The order of the levels of the Gaussian-screened Coulomb potential

In the continuum in three dimensions, H = −½∇² + V(r) in atomic units, with V(r) = −e^(−0.0002r²)/r. A level's label starts with its number of radial nodes plus ℓ + 1. In what order do the lowest levels come, and how short a proof does each step have?

Bounds are rounded outwards (lower ones down, upper ones up), and each staircase's heights away from the curve that it bounds, sometimes with an extra margin. Gaps between levels come from the printed numbers.

At a fixed energy ε, w = √r times the radial function obeys w″ = Qw in the variable ln r, with Q = (ℓ + ½)² + 2r²(V − ε). By Sturm's theorem its zeros count the sector's levels below ε, and raising Q can only remove zeros. So a staircase above Q can prove that one level is below ε, and a staircase below Q that the next is above. The table lists consecutive levels from a validated integration, with the running number of states, not counting spin. It then gives the gap to the next level, between the middles of their intervals and relative to the lower one's binding energy, a separating ε, and the fewest steps found for the two staircases, with at most 60 each and round radii.

level | E between | states | gap | ε | steps
1s | −0.4998 and −0.4997 | 1 | 75% | −0.24 | 5 + 2
2p | −0.124007 and −0.124006 | 4 | 0.16% | – | none found
2s | −0.123810 and −0.123809 | 5 | 57% | −0.07 | 6 + 3
3d | −0.053509 and −0.053508 | 10 | 0.70% | – | none found
3p | −0.053134 and −0.053133 | 13 | 0.35% | – | none found
3s | −0.052946 and −0.052945 | 14 | 47% | −0.032 | 8 + 4
4f | −0.027882 and −0.027881 | 21 | 1.8% | – | none found
4d | −0.027388 and −0.027387 | 26 | 1.2% | – | none found
4p | −0.027056 and −0.027055 | 29 | – | – | –

On a step of height ±k², let a be k times its length in ln r. Then y = w′/w becomes k(y + k tanh a)/(k + y tanh a) for +k², and k(y − k tan a)/(k + y tan a) for −k². A finite first step starts w at y = k, and the last step adds a zero if it's entered with y < −k. A wall is an infinitely high step, which starts w at zero or ends the count. Each row gives the radius where a step ends, its height (proved in interval arithmetic), a, the new y and the zeros so far. The proof itself uses unrounded a and y.

For 1s < −0.24, Q = 0.25 + 0.48r² − 2r e^(−0.0002r²), and a staircase above Q must give at least one zero:
r | height | a | y | zeros
0.38 | 0.26 | – | 0.5099 | 0
0.91 | −0.44 | 0.5793 | 0.05058 | 0
3.2 | −1.17 | 1.360 | −4.110 | 0
6.5 | 7.64 | 1.959 | 3.389 | 1
∞ | wall | – | – | 1

For 2p > −0.24, Q = 2.25 + 0.48r² − 2r e^(−0.0002r²), and a staircase below Q must give no zeros:
r | height | a | y | zeros
21 | 0.17 | – | 0.4123 | 0
∞ | 175.475 | – | k ≈ 13.25 | 0

For 2s < −0.07, Q = 0.25 + 0.14r² − 2r e^(−0.0002r²), and a staircase above Q must give at least two zeros:
r | height | a | y | zeros
0.45 | 0.26 | – | 0.5099 | 0
0.99 | −0.62 | 0.6208 | −0.03637 | 0
3.9 | −1.59 | 1.729 | 6.670 | 1
10 | −5.35 | 2.178 | −3.173 | 1
15.5 | 4.34 | 0.9130 | 16.57 | 2
∞ | wall | – | – | 2

For 3d > −0.07, Q = 6.25 + 0.14r² − 2r e^(−0.0002r²), and a staircase below Q must give no zeros:
r | height | a | y | zeros
3.5 | 0.982 | – | 0.9910 | 0
14 | −0.755 | 1.205 | −0.3208 | 0
∞ | 6.766 | – | k ≈ 2.601 | 0

For 3s < −0.032, Q = 0.25 + 0.064r² − 2r e^(−0.0002r²), and a staircase above Q must give at least three zeros:
r | height | a | y | zeros
0.39 | 0.3 | – | 0.5477 | 0
0.96 | −0.5 | 0.6370 | 0.01563 | 0
4.5 | −1.6 | 1.954 | 3.252 | 1
7.1 | −7.4 | 1.241 | −1.044 | 1
20.5 | −10.5 | 3.436 | −2.245 | 2
25 | −3.8 | 0.3869 | −5.725 | 2
35 | 23.9 | 1.645 | 13.66 | 3
∞ | wall | – | – | 3

For 4f > −0.032, Q = 12.25 + 0.064r² − 2r e^(−0.0002r²), and a staircase below Q must give no zeros:
r | height | a | y | zeros
6.5 | 2.06 | – | 1.435 | 0
9.2 | −0.43 | 0.2278 | 0.8513 | 0
23 | −2.14 | 1.340 | −1.547 | 0
∞ | 4.72 | – | k ≈ 2.173 | 0